Closed-walk bounds for the Kitaev model on a partly bond-decorated star lattice, K = (3, 2)

Spins 1/2, with their three Pauli matrices Γ, sit on the infinite star lattice with an extra site on each bond of one kind. Its 2D cell has twelve sites (A1 to A6, B1 to B6), and A6(0,1) is A6 shifted by (0,1) cells. Each cell's 15 bonds form two symmetry classes:
class 1, K₁ = 3: A1–B1, A1–B2, A2–B3, A2–B6, A3–B2, A3–B4, A4–B1, A4–B4, A5–B3, A5–B5, A6–B5, A6–B6 (making hexagons)
class 2, K₂ = 2: A1–A2, A3–A6(0,1), A4–A5(−1,1) (original bonds, making dimers)
A site uses a different Γ for each of its bonds in H = Σ K ΓᵢΓⱼ. Bound the ground-state energy per site, e, without assuming a flux sector.

Bounds are rounded outwards (lower ones down, upper ones up), and any percentage after “over” down. Gaps come from the printed bounds.

Kitaev's mapping turns H into free Majorana fermions with conserved bond signs uᵢⱼ = −uⱼᵢ = ±1. For the best signs, e = −⟨|ε|⟩/2, averaged over the eigenvalues ε of Mᵢⱼ = iKuᵢⱼ. Row sums show |ε| ≤ 8. The moments μₙ = ⟨εⁿ⟩ count closed walks, and odd loops cancel against their reverses. Let w₁ be the mean product of iu around these loops, from −1 (π flux) to 1:
w₁: A1–B1–A4–B4–A3–B2, two hexagons a cell
With ΣK² = 22 at A1 and 18 at B1,
  μ₂ = 20
  μ₄ = 638
  μ₆ = 23252 + 1458w₁
  μ₈ = 904646 + 128304w₁
  μ₁₀ = 36598940 + 8172090w₁

Cauchy–Schwarz gives e ≥ −√μ₂/2 ≥ −2.2361. An even polynomial that touches t = |ε| from above at 3 and 6 uses more:
  32076 + 6075t² − 108t⁴ + t⁶ − 26244t = (t − 3)²(t − 6)²(99 + 18t + t²) ≥ 0.
Averaging gives 26244⟨|ε|⟩ ≤ 107924 + 1458w₁, which is at most 109382, at w₁ = 1. So e ≥ −54691/26244 > −2.0840.

For a trial sector, take u = 1 along each bond as listed. Then w₁ = 1, and this sector has μ₄ = 638 and μ₆ = 24710. Hölder's inequality gives e ≤ −√(μ₂³/μ₄)/2 ≤ −1.7705, and polynomials under |ε| of degree 8, 12, 16, 20 and 60 give −1.9960, −2.0432, −2.0607, −2.0638 and −2.0650. An uncertified band sum is −2.0651.

Any even polynomial above |ε| on [0, 8] bounds e from below once every loop is given its worst flux. A linear program picks one of each degree, and Sturm's theorem checks it. The last two columns describe the uncertified optimum, and unlike the others use that two loops' signs can fix a third's.
degree | loop types | e ≥ | relative gap to −2.0650 | touches at t | w₁
2 | 0 | −2.2361 | 8.3% | 4.5 | –
4 | 0 | −2.1388 | 3.6% | 3.8, 8.0 | –
6 | 1 | −2.0803 | 0.74% | 3.0, 6.4 | 1
8 | 1 | −2.0745 | 0.46% | 2.8, 6.2, 8.0 | 1
10 | 1 | −2.0678 | 0.14% | 2.6, 4.9, 6.7 | 1
12 | 1 | −2.0667 | 0.082% | 2.5, 4.6, 6.6, 8.0 | 1
14 | 2 | −2.0655 | 0.024% | 2.4, 4.0, 6.0, 6.9 | 1
16 | 2 | −2.0653 | 0.015% | 2.3, 3.9, 5.9, 6.8, 8.0 | 1
18 | 3 | −2.0652 | 0.0097% | 2.3, 3.7, 5.1, 6.3, 6.9 | 1
20 | 5 | −2.0652 | 0.0097% | 2.3, 3.6, 4.8, 6.2, 6.9, 8.0 | 1

The best lower bound is the table's entry for degree 18, from a separate polynomial that isn't printed. So −2.0652 ≤ e ≤ −2.0650. At degree 20, and using that two loops' signs can fix a third's, w₁ ≤ 0.99 would force e ≥ −2.0646, so over 99% of those hexagons have zero flux.